# Completing a square for each off-diagonal term: the π electrons of difluorosilylene with its Si–F3 bond stretched to 2.60 Å

Difluorosilylene (F₂Si, SMILES F[Si]F, with its heavy atoms numbered from the left), with its Si–F3 bond stretched from 1.62 to 2.60 Å. We keep 4 electrons in 3 localized RHF/6-31G orbitals, and freeze the other 28. Filled in the mean field: 1 = p(F1), 2 = p(F3). Empty: 3 = p(Si).

H = Σ h_pq E_pq + ½ Σ (pq|rs) (E_pq E_rs − δ_qr E_ps), where E_pq = a†_p↑ a_q↑ + a†_p↓ a_q↓. It is defined by these rounded integrals, in units of 10 millihartree, with h_pq = h_qp and (pq|rs) = (qp|rs) = (rs|pq). Any others are zero.
h11 = −188, h22 = −165, h33 = −100, h12 = 1, h13 = 13, h23 = 5
(11|11) = 84, (11|22) = 17, (11|33) = 31, (22|22) = 87, (22|33) = 20, (33|33) = 37
(13|13) = 4, (23|23) = 1
(11|12) = −1, (11|13) = −14, (11|23) = 1, (22|12) = −1, (22|13) = 1, (22|23) = −7, (33|13) = 1, (33|23) = 1

Proved bounds are rounded outwards, the gaps between them come from the printed numbers, and a number after “at most” is rounded up. Means, estimates and other approximate numbers below are rounded one at a time, so a list of them can miss its exact total in the last digit, and one that shows as zero may just be small. The bounds and gains that are used to compare choices come from unrounded coefficients, so a proof with rounded ones can differ from them. Choices that are combined are tuned again together, so their gains do not simply add.

The aim is to bound the lowest energy E with two up and two down electrons from below, by using the Cauchy–Schwarz inequality to trade every term that moves electrons for terms that only count them.

## A trial state

H is small enough to diagonalize numerically, so we use the ground state and its energy to choose a short trial state, allowing up to nine configurations and 30 determinants in all. For an upper bound, mix these configurations, where |220⟩ means a†_1↑ a†_1↓ a†_2↑ a†_2↓ acting on the vacuum, and so on:
φ1 = |220⟩
φ2 = |022⟩
The determinant |220⟩ has the energy −2·188 − 2·165 + 84 + 87 + 4·17 = −467. By the Slater–Condon rules, the lower triangle of ⟨φi|H + 467|φj⟩ is
φ1: 0
φ2: 4, 139
Take ψ = 100 φ1 − 3 φ2. Then ⟨ψ|H + 467|ψ⟩ = −1149 and ⟨ψ|ψ⟩ = 10009, so E ≤ −467 − 1149/10009 ≤ −467.11.

## The terms to pay for

Write a1 = a_1↑ and b1 = a_1↓, x1 = a1†a1 and y1 = b1†b1 for their occupations, x1′ = 1 − x1, and so on. Let D be the part of H that is diagonal in these occupations. The ground state can be taken even or odd under reversing all spins. Then a term and its mirror image have the same mean, so we add their coefficients, and we average over each determinant and its mirror image. Measured from −467, D has the values
|220⟩ 0, |2↑↓⟩ 22, |↑2↓⟩ 40, |↑↓2⟩ 65, |202⟩ 128, |022⟩ 139

The amplitude of a single hop can depend on the other occupations. Wherever the hop can act, we can rewrite it by using x + x′ = 1 and the fixed numbers of electrons: the x′ add up to 1 and the y′ add up to 1. We choose the form whose pieces will be cheapest, which usually means factors that are rarely 1 in ψ:
a2†a1: 2 − 2 y1 − 2 y2 becomes −2 y3′
a3†a1: 26 − 28 y1 + 2 x2 + 2 y2 + 2 y3 becomes 32 y1′ + 2 y2′ + 2 y3′
a3†a2: 10 + 2 x1 + 2 y1 − 14 y2 + 2 y3 becomes 16 y2′

The rest of H is then Σ t (X + X†), with these terms.

| term | X | t | 2t ⟨X⟩ in ψ |
| --- | --- | --- | --- |
| 1 | a1†b3†b1a3 | 4 | 0.00 |
| 2 | a2†b3†b2a3 | 1 | 0.00 |
| 3 | a3†b3†b1a1 | 4 | −0.24 |
| 4 | a3†b3†b2a2 | 1 | 0.00 |
| 5 | y3′a2†a1 | −2 | 0.00 |
| 6 | y1′a3†a1 | 32 | 0.00 |
| 7 | y2′a3†a1 | 2 | 0.00 |
| 8 | y3′a3†a1 | 2 | 0.00 |
| 9 | y2′a3†a2 | 16 | 0.00 |

## Choosing how to factor each term

If X = ±A†B, and α and β are positive with αβ ≥ t², then
α A†A + β B†B + t (X + X†) = (αA ± tB)†(αA ± tB)/α + (β − t²/α) B†B ≥ 0.
So the term can be traded for −α A†A − β B†B, which is diagonal. In a state where these two have the means p and q, the best ratio is α/β = q/p, and the trade costs 2|t| √(pq). We want the factoring with the smallest pq, among those with at most two fermion operators in each factor. To estimate p and q, use ψ, adding 0.001 to the probability of every determinant, without normalizing again, so that none is free.

Term 3, a3†b3†b1a1:
(b3a3)†(b1a1): ⟨x3y3⟩ ≈ 0.0049 and ⟨x1y1⟩ ≈ 1.0031, which costs about 0.56
−(b1†a3)†(b3†a1): ⟨x3y1′⟩ ≈ 0.0029 and ⟨x1y3′⟩ ≈ 1.0011, which costs about 0.43
(a1†a3)†(b3†b1): ⟨x1′x3⟩ ≈ 0.0039 and ⟨y1y3′⟩ ≈ 1.0021, which costs about 0.50
(b1†b3)†(a3†a1): ⟨y1′y3⟩ ≈ 0.0039 and ⟨x1x3′⟩ ≈ 1.0021, which costs about 0.50
−(a1†b3)†(a3†b1): ⟨x1′y3⟩ ≈ 0.0029 and ⟨x3′y1⟩ ≈ 1.0011, which costs about 0.43
(a1†b1†)†(a3†b3†): ⟨x1′y1′⟩ ≈ 0.0019 and ⟨x3′y3′⟩ ≈ 1.0001, which costs about 0.35
Take (a1†b1†)†(a3†b3†).

Term 5, y3′a2†a1:
(b3†a2)†(b3†a1): ⟨x2y3′⟩ ≈ 1.001 and ⟨x1y3′⟩ ≈ 1.001, which costs about 4.00
−(a1†b3†)†(a2†b3†): ⟨x1′y3′⟩ ≈ 0.001 and ⟨x2′y3′⟩ ≈ 0.001, which costs about 0.00
(y3′)†(a2†a1): ⟨y3′⟩ ≈ 1.002 and ⟨x1x2′⟩ ≈ 0.003, which costs about 0.22
(a1†a2)†(y3′): ⟨x1′x2⟩ ≈ 0.004 and ⟨y3′⟩ ≈ 1.002, which costs about 0.25
Take −(a1†b3†)†(a2†b3†).

Term 6, y1′a3†a1:
(b1†a3)†(b1†a1): ⟨x3y1′⟩ ≈ 0.0029 and ⟨x1y1′⟩ ≈ 0.0020, which costs about 0.15
−(a1†b1†)†(a3†b1†): ⟨x1′y1′⟩ ≈ 0.002 and ⟨x3′y1′⟩ ≈ 0.001, which costs about 0.09
(y1′)†(a3†a1): ⟨y1′⟩ ≈ 0.0039 and ⟨x1x3′⟩ ≈ 1.0021, which costs about 4.00
(a1†a3)†(y1′): ⟨x1′x3⟩ ≈ 0.0039 and ⟨y1′⟩ ≈ 0.0039, which costs about 0.25
Take −(a1†b1†)†(a3†b1†).

## Balancing the squares

Factor the other terms by the same rule. The bound will be the lowest value of what is left of D, so no determinant may be lowered too far. Each proof is tuned with a small margin for rounding and a slight preference for small α and β, which can lower its bound a little. With the ratios that suit ψ, |↑2↓⟩ would be left at about −18.7. Shifting the ratios numerically, to make the lowest value as high as possible, gives these.

| term | t | X | α A†A | β B†B | slack in ψ |
| --- | --- | --- | --- | --- | --- |
| 1 | 4 | (a3†b1†)†(a1†b3†) | 4 x3′y1′ | 4 x1′y3′ | 0.00 |
| 2 | 1 | (a3†b2†)†(a2†b3†) | x3′y2′ | x2′y3′ | 0.00 |
| 3 | 4 | (a1†b1†)†(a3†b3†) | 101 x1′y1′ | 0.16 x3′y3′ | 0.01 |
| 4 | 1 | (a2†b2†)†(a3†b3†) | 99 x2′y2′ | 0.02 x3′y3′ | 0.02 |
| 5 | −2 | −(a1†b3†)†(a2†b3†) | 0.45 x1′y3′ | 9 x2′y3′ | 0.00 |
| 6 | 32 | −(a1†b1†)†(a3†b1†) | 36.9 x1′y1′ | 27.76 x3′y1′ | 0.03 |
| 7 | 2 | −(a1†b2†)†(a3†b2†) | 2 x1′y2′ | 2 x3′y2′ | 0.00 |
| 8 | 2 | −(a1†b3†)†(a3†b3†) | 44 x1′y3′ | 0.1 x3′y3′ | 0.10 |
| 9 | 16 | −(a2†b2†)†(a3†b2†) | 16 x2′y2′ | 16 x3′y2′ | 0.00 |

What is left of D is
|220⟩ −0.28, |2↑↓⟩ 7.5, |↑2↓⟩ −0.105, |↑↓2⟩ 64, |202⟩ 13, |022⟩ 1.1
Its lowest value gives E ≥ −467 − 0.28 = −467.28. That is at most 0.17 below the upper bound. The slacks in the table account for 0.16, and determinants that are left above the lowest for 0.00. Rounding accounts for the remaining 0.01.

## Looking for better squares

No ratios can do much better with these squares, because they can't rule out a mixture of determinants with about these probabilities, each including its mirror image, in which the terms lower the energy by as much as the squares allow:
|220⟩ 0.994, |2↑↓⟩ 0.000056, |↑2↓⟩ 0.0040, |202⟩ 0.000071, |022⟩ 0.0015
These are rounded, and any under 0.000001 are left out, so they may not add up to exactly 1.

A new square can help only if it rules that mixture out.
- Another factoring can help only if its pq is smaller for the mixture.
- Putting 1 = a†a + aa† between A† and B, for any spin orbital, gives factors with one more fermion operator, which lower fewer determinants.
- A square of two products lets its term lower the energy, whatever its sign in ψ. If the term doesn't really lower the energy, add a third product that cancels the other two on ψ. Its cross terms change other terms' coefficients.

For each term, we scan all the other factorings, and all the ways to insert 1 just once in its present factoring, to find which cost least for the mixture. We also scan the terms' factors for a third product that cancels well. The candidates are the most promising few of each kind, judged by their costs and by the terms' signs in ψ.

With the best unrounded ratios, the squares so far give about −467.25. Here are the candidates that the scan picks, with costs from the unrounded probabilities, and each with the rise from that when all the ratios are balanced again (computed, not proved).
1. Factor some of term 3 as −(b1†a3)†(b3†a1). Its cost for the mixture goes from 0.31 to 0.31. Rise: 0.00.
2. Factor some of term 4 as −(b2†a3)†(b3†a2). Its cost for the mixture goes from 0.02 to 0.02. Rise: 0.00.
3. Square a1†b1† − a3†b1† + 0.03 a3†b3† for term 6. That term's full cost for the mixture is 0.11, and it contributes 0.00 in ψ. Rise: 0.10.
We add them in turn, largest rise first, and keep up to four that each gain more than 0.03 plus 6% of the gap to the upper bound, both alone and on top of those already kept. If together they close less than 15% of that gap, we keep none.
Take candidate 3, for a bound of about −467.15.

We scan again, and try two candidates, but none raises the bound by as much as 0.01 (computed, not proved).

## The improved proof

With |A|² = A†A, subtract
32|a1†b1† − a3†b1† + 0.03 a3†b3†|², which takes 32 x1′y1′ + 32 x3′y1′ + 0.0288 x3′y3′ from D
That leaves t = 3.04 for term 3, t = 0 for term 6 and t = 1.04 for term 8.

| term | t | X | α A†A | β B†B | slack in ψ |
| --- | --- | --- | --- | --- | --- |
| 1 | 4 | (a3†b1†)†(a1†b3†) | 4 x3′y1′ | 4 x1′y3′ | 0.00 |
| 2 | 1 | (a3†b2†)†(a2†b3†) | x3′y2′ | x2′y3′ | 0.00 |
| 3 | 3.04 | (a1†b1†)†(a3†b3†) | 106 x1′y1′ | 0.09 x3′y3′ | 0.00 |
| 4 | 1 | (a2†b2†)†(a3†b3†) | 99 x2′y2′ | 0.02 x3′y3′ | 0.02 |
| 5 | −2 | −(a1†b3†)†(a2†b3†) | 0.77 x1′y3′ | 5.2 x2′y3′ | 0.00 |
| 7 | 2 | −(a1†b2†)†(a3†b2†) | 2 x1′y2′ | 2 x3′y2′ | 0.00 |
| 8 | 1.04 | −(a1†b3†)†(a3†b3†) | 39 x1′y3′ | 0.03 x3′y3′ | 0.03 |
| 9 | 16 | −(a2†b2†)†(a3†b2†) | 16 x2′y2′ | 16 x3′y2′ | 0.00 |

What is left of D is
|220⟩ −0.1688, |2↑↓⟩ 9.4, |↑2↓⟩ 0.115, |↑↓2⟩ 64, |202⟩ 13, |022⟩ 1
Its lowest value gives E ≥ −467 − 0.1688 = −467.1688. That is at most 0.06 below the upper bound. The slacks in the table account for 0.05, the squares of three products for 0.00, and determinants that are left above the lowest for 0.00. Rounding accounts for the remaining 0.01.

## Result

So, rounding outwards, −467.17 ≤ E ≤ −467.11 is proved for this Hamiltonian. The window is 0.06 wide (about 0.60 millihartree), against the 0.11 by which the upper bound lies below the lowest determinant. Diagonalizing in floating point gives E ≈ −467.14, which isn't part of the proof.

# The same method for one Cl–O σ bond and one lone pair of ClO⁻ at 1.65 Å

ClO⁻, with its nuclei 1.65 Å apart along z. We keep 4 electrons in 3 atom-centred combinations of RHF/cc-pVDZ orbitals, and freeze the other 22. They are 1 = sp(Cl→O), 2 = sp(O→Cl), 3 = p(O).

H = Σ h_pq E_pq + ½ Σ (pq|rs) (E_pq E_rs − δ_qr E_ps), where E_pq = a†_p↑ a_q↑ + a†_p↓ a_q↓. It is defined by these rounded integrals, in units of 10 millihartree, with h_pq = h_qp and (pq|rs) = (qp|rs) = (rs|pq). Any others are zero.
h11 = −154, h22 = −217, h33 = −192, h12 = −36
(11|11) = 64, (11|22) = 44, (11|33) = 37, (22|22) = 91, (22|33) = 73, (33|33) = 75
(12|12) = 2, (13|13) = 1, (23|23) = 5
(11|12) = 4, (33|12) = −1

The aim is to bound the lowest energy E with two up and two down electrons from below, by using the Cauchy–Schwarz inequality to trade every term that moves electrons for terms that only count them.

## A trial state

H is small enough to diagonalize numerically, so we use the ground state and its energy to choose a short trial state, allowing up to nine configurations and 30 determinants in all. For an upper bound, mix these configurations, where |↑↓2⟩ means a†_1↑ a†_2↓ a†_3↑ a†_3↓ acting on the vacuum, and so on:
φ1 = |↑↓2⟩ − |↓↑2⟩
φ2 = |202⟩
φ3 = |022⟩
φ4 = |220⟩
The determinant |↑↓2⟩ has the energy −154 − 217 − 2·192 + 75 + 44 + 2·37 + 2·73 − 1 − 5 = −422. By the Slater–Condon rules, the lower triangle of ⟨φi|H + 422|φj⟩ is
φ1: 4
φ2: −68, 15
φ3: −76, 2, 52
φ4: 0, 5, 1, 7
Take ψ = 50 φ1 + 47 φ2 + 34 φ3 − 4 φ4. Then ⟨ψ|H + 422|ψ⟩ = −470401 and ⟨ψ|ψ⟩ = 8381, so E ≤ −422 − 470401/8381 ≤ −478.12.

## The terms to pay for

The ground state can be taken even or odd under reversing all spins. Then a term and its mirror image have the same mean, so we add their coefficients, and we average over each determinant and its mirror image. Measured from −422, D has the values
|↑2↓⟩ −3, |↑↓2⟩ 0, |2↑↓⟩ 1, |220⟩ 7, |202⟩ 15, |022⟩ 52

The amplitude of a single hop can depend on the other occupations. Wherever the hop can act, we can rewrite it by using x + x′ = 1 and the fixed numbers of electrons: the x′ add up to 1 and the y′ add up to 1. We choose the form whose pieces will be cheapest, which usually means factors that are rarely 1 in ψ:
a2†a1: −72 + 8 y1 − 2 x3 − 2 y3 becomes −76 y1′ − 66 y1 − 2 y2′

The rest of H is then Σ t (X + X†), with these terms.

| term | X | t | 2t ⟨X⟩ in ψ |
| --- | --- | --- | --- |
| 1 | a1†b2†b1a2 | 2 | 1.19 |
| 2 | a1†b3†b1a3 | 1 | 0.00 |
| 3 | a2†b2†b1a1 | 2 | 0.76 |
| 4 | a2†b3†b2a3 | 5 | 0.00 |
| 5 | a3†b3†b1a1 | 1 | −0.03 |
| 6 | a3†b3†b2a2 | 5 | −0.22 |
| 7 | y1a2†a1 | −66 | −37.01 |
| 8 | y1′a2†a1 | −76 | −30.83 |
| 9 | y2′a2†a1 | −2 | −1.12 |

## Choosing how to factor each term

Term 1, a1†b2†b1a2:
(b2a1)†(b1a2): ⟨x1y2⟩ ≈ 0.304 and ⟨x2y1⟩ ≈ 0.304, which costs about 1.22
−(b1†a1)†(b2†a2): ⟨x1y1′⟩ ≈ 0.300 and ⟨x2y2′⟩ ≈ 0.300, which costs about 1.20
(a2†a1)†(b2†b1): ⟨x1x2′⟩ ≈ 0.565 and ⟨y1y2′⟩ ≈ 0.565, which costs about 2.26
(b1†b2)†(a1†a2): ⟨y1′y2⟩ ≈ 0.439 and ⟨x1′x2⟩ ≈ 0.439, which costs about 1.76
−(a2†b2)†(a1†b1): ⟨x2′y2⟩ ≈ 0.300 and ⟨x1′y1⟩ ≈ 0.300, which costs about 1.20
(a2†b1†)†(a1†b2†): ⟨x2′y1′⟩ ≈ 0.299 and ⟨x1′y2′⟩ ≈ 0.299, which costs about 1.20
Take (a2†b1†)†(a1†b2†).

Term 6, a3†b3†b2a2:
(b3a3)†(b2a2): ⟨x3y3⟩ ≈ 1.002 and ⟨x2y2⟩ ≈ 0.144, which costs about 3.80
−(b2†a3)†(b3†a2): ⟨x3y2′⟩ ≈ 0.564 and ⟨x2y3′⟩ ≈ 0.004, which costs about 0.47
(a2†a3)†(b3†b2): ⟨x2′x3⟩ ≈ 0.565 and ⟨y2y3′⟩ ≈ 0.005, which costs about 0.53
(b2†b3)†(a3†a2): ⟨y2′y3⟩ ≈ 0.565 and ⟨x2x3′⟩ ≈ 0.005, which costs about 0.53
−(a2†b3)†(a3†b2): ⟨x2′y3⟩ ≈ 0.564 and ⟨x3′y2⟩ ≈ 0.004, which costs about 0.47
(a2†b2†)†(a3†b3†): ⟨x2′y2′⟩ ≈ 0.265 and ⟨x3′y3′⟩ ≈ 0.003, which costs about 0.28
Take (a2†b2†)†(a3†b3†).

Term 7, y1a2†a1:
(b1a2)†(b1a1): ⟨x2y1⟩ ≈ 0.3042 and ⟨x1y1⟩ ≈ 0.2695, which costs about 37.79
−(a1†b1)†(a2†b1): ⟨x1′y1⟩ ≈ 0.3003 and ⟨x2′y1⟩ ≈ 0.2656, which costs about 37.28
(y1)†(a2†a1): ⟨y1⟩ ≈ 0.5698 and ⟨x1x2′⟩ ≈ 0.5649, which costs about 74.89
(a1†a2)†(y1): ⟨x1′x2⟩ ≈ 0.439 and ⟨y1⟩ ≈ 0.570, which costs about 66.03
Take −(a1†b1)†(a2†b1).

Term 8, y1′a2†a1:
(b1†a2)†(b1†a1): ⟨x2y1′⟩ ≈ 0.1399 and ⟨x1y1′⟩ ≈ 0.3003, which costs about 31.16
−(a1†b1†)†(a2†b1†): ⟨x1′y1′⟩ ≈ 0.138931 and ⟨x2′y1′⟩ ≈ 0.299294, which costs about 31.00
(y1′)†(a2†a1): ⟨y1′⟩ ≈ 0.4392 and ⟨x1x2′⟩ ≈ 0.5649, which costs about 75.71
(a1†a2)†(y1′): ⟨x1′x2⟩ ≈ 0.4392 and ⟨y1′⟩ ≈ 0.4392, which costs about 66.76
Take −(a1†b1†)†(a2†b1†).

## Balancing the squares

Factor the other terms by the same rule. With the ratios that suit ψ, |022⟩ would be left at about −62.5. Shifting the ratios numerically, to make the lowest value as high as possible, gives these.

| term | t | X | α A†A | β B†B | slack in ψ |
| --- | --- | --- | --- | --- | --- |
| 1 | 2 | (a2†b1†)†(a1†b2†) | 2 x2′y1′ | 2 x1′y2′ | 2.39 |
| 2 | 1 | (a3†b1†)†(a1†b3†) | x3′y1′ | x1′y3′ | 0.00 |
| 3 | 2 | (a1†b1†)†(a2†b2†) | 2.67 x1′y1′ | 1.5 x2′y2′ | 1.53 |
| 4 | 5 | (a3†b2†)†(a2†b3†) | 5 x3′y2′ | 5 x2′y3′ | 0.00 |
| 5 | 1 | (a1†b1†)†(a3†b3†) | 0.12 x1′y1′ | 8.7 x3′y3′ | 0.00 |
| 6 | 5 | (a2†b2†)†(a3†b3†) | 0.44 x2′y2′ | 58 x3′y3′ | 0.00 |
| 7 | −66 | −(a1†b1)†(a2†b1) | 61.44 x1′y1 | 70.9 x2′y1 | 0.00 |
| 8 | −76 | −(a1†b1†)†(a2†b1†) | 109 x1′y1′ | 53 x2′y1′ | 0.01 |
| 9 | −2 | −(a1†b2†)†(a2†b2†) | 1.87 x1′y2′ | 2.15 x2′y2′ | 0.00 |

What is left of D is
|↑2↓⟩ −34.72, |↑↓2⟩ −60.155, |2↑↓⟩ −39.45, |220⟩ −59.7, |202⟩ −59.99, |022⟩ −59.79
Its lowest value gives E ≥ −422 − 60.155 = −482.155. That is at most 4.04 below the upper bound. The slacks in the table account for 3.93, and determinants that are left above the lowest for 0.09. Rounding accounts for the remaining 0.02.

## Looking for better squares

No ratios can do much better with these squares, because they can't rule out a mixture of determinants with about these probabilities, each including its mirror image, in which the terms lower the energy by as much as the squares allow:
|↑↓2⟩ 0.596, |220⟩ 0.0019, |202⟩ 0.258, |022⟩ 0.144
These are rounded, and any under 0.000001 are left out, so they may not add up to exactly 1.

With the best unrounded ratios, the squares so far give about −482.05. Here are the candidates that the scan picks, with costs from the unrounded probabilities, and each with the rise from that when all the ratios are balanced again (computed, not proved).
1. Factor some of term 1 as −(b1†a1)†(b2†a2). Its cost for the mixture goes from 1.19 to 1.19. Rise: 0.00.
2. Square a2†b1† + a1†b2† + 2.9 a1†b1† for term 1. That term's full cost for the mixture is 1.19, and it contributes 1.19 in ψ. Rise: 2.35.
3. Factor some of term 2 as −(b1†a1)†(b3†a3). Its cost for the mixture goes from 0.00 to 0.00. Rise: 0.00.
4. Insert y2 + y2′ in term 7, for −(a1†b2b1)†(a2†b2b1) − (a1†b2†b1)†(a2†b2†b1). Its cost for the mixture goes from 36.59 to 36.59. Rise: 0.00.
5. Square a1†b1 + a2†b1 − 0.09 a1†b2 for term 7. That term's full cost for the mixture is 36.59, and it contributes −37.01 in ψ. Rise: 1.51.
6. Square a1†b1† + a2†b1† − 0.32 a1†b2† for term 8. That term's full cost for the mixture is 31.51, and it contributes −30.83 in ψ. Rise: 0.00.
Take candidates 2 and 5, for a bound of about −478.13.

We scan again, and try six candidates, but none raises the bound by as much as 0.01 (computed, not proved).

## The improved proof

With |A|² = A†A, subtract
11.7|a2†b1† + a1†b2† + 2.9 a1†b1†|², which takes 11.7 x2′y1′ + 11.7 x1′y2′ + 98.397 x1′y1′ from D
61.2|a1†b1 + a2†b1 − 0.09 a1†b2|², which takes 61.2 x1′y1 + 61.2 x2′y1 + 0.49572 x1′y2 from D
That leaves t = −9.7 for term 1, t = −3.508 for term 3, t = −4.8 for term 7 and t = −2.632 for term 8.

| term | t | X | α A†A | β B†B | slack in ψ |
| --- | --- | --- | --- | --- | --- |
| 1 | −9.7 | (a2†b1†)†(a1†b2†) | 9.7 x2′y1′ | 9.7 x1′y2′ | 0.00 |
| 2 | 1 | (a3†b1†)†(a1†b3†) | x3′y1′ | x1′y3′ | 0.00 |
| 3 | −3.508 | (a1†b1†)†(a2†b2†) | 5.05 x1′y1′ | 2.44 x2′y2′ | 0.00 |
| 4 | 5 | (a3†b2†)†(a2†b3†) | 5 x3′y2′ | 5 x2′y3′ | 0.00 |
| 5 | 1 | (a1†b1†)†(a3†b3†) | 0.14 x1′y1′ | 7.6 x3′y3′ | 0.00 |
| 6 | 5 | (a2†b2†)†(a3†b3†) | 0.46 x2′y2′ | 55 x3′y3′ | 0.00 |
| 7 | −4.8 | −(a1†b1)†(a2†b1) | 4.65 x1′y1 | 4.96 x2′y1 | 0.00 |
| 8 | −2.632 | −(a1†b1†)†(a2†b1†) | 3.92 x1′y1′ | 1.77 x2′y1′ | 0.00 |
| 9 | −2 | −(a1†b2†)†(a2†b2†) | 1.94 x1′y2′ | 2.07 x2′y2′ | 0.00 |

What is left of D is
|↑2↓⟩ −37.17286, |↑↓2⟩ −56.18, |2↑↓⟩ −37.08, |220⟩ −55.6, |202⟩ −56.13, |022⟩ −56.00272
Its lowest value gives E ≥ −422 − 56.18 = −478.18. That is at most 0.06 below the upper bound. The slacks in the table account for 0.00, the squares of three products for 0.00, and determinants that are left above the lowest for 0.04. Rounding accounts for the remaining 0.02.

## Result

So −478.18 ≤ E ≤ −478.12 is proved for this Hamiltonian. The window is 0.06 wide (about 0.60 millihartree), against the 53.12 by which the upper bound lies below the lowest determinant. Diagonalizing in floating point gives E ≈ −478.13, which isn't part of the proof.